A Landau-level droplet of nine bosons at L = 4 with contact repulsion: bounds from pair numbers

Nine bosons in the plane are restricted to one Landau level, with orbitals of angular momentum 0, 1, 2, … and total angular momentum L = 4, which leaves 5 states. A pair of relative angular momentum m (even) has the energy V_m = 1 at m = 0 and 0 beyond. Bound the least interaction energy E.

After allowing for any numerical error, bounds are rounded outwards (lower ones down, upper ones up).

The energy is Σ V_m n_m, where n_m ≥ 0 is the mean number of pairs with that m, so conditions on the n_m bound it from below. The m of the 36 pairs sum to 9/2 times the part of L that isn't in the centre of mass, so Σ m n_m ≤ 9·4/2 = 18, a mean m ≤ 1/2. The optimum, on the convex hull of V_m, is n₀ = 27 and n₂ = 9, with V₀ = 1 and V₂ = 0, so E ≥ 27·1 + 9·0 → 27.000.

The guiding-centre structure factor at wave number √x is a mean square. Averaged over directions, that says S(x) = 4.5 exp(x/2) + Σ n_m L_m(x) ≥ 0, with Laguerre's L_m. That optimum satisfies this at all 19 points tried, so nothing is gained.

From above, the best single configuration, in the orbitals 0⁷ 2² (exponents are occupations), has n₀, n₂, n₄ ≈ 28.38, 7.25, 0.38 and, from all its unrounded n_m, E ≤ 28.375. Diagonalization gives 27.00, 9.00, 0 and E ≤ 27.001. So the pair bound is already sharp, to within 10⁻⁶ before rounding.

For L = 1 to 6, the best of these methods, rerun at each L, put E in [36.000, 36.001], [31.500, 31.501], [29.250, 29.251], [27.000, 27.001], [24.750, 24.751], [22.500, 22.501]. So it falls strictly on reaching L = 2, 3, 4, 5 and 6, where the lowest state can't be a centre-of-mass excitation.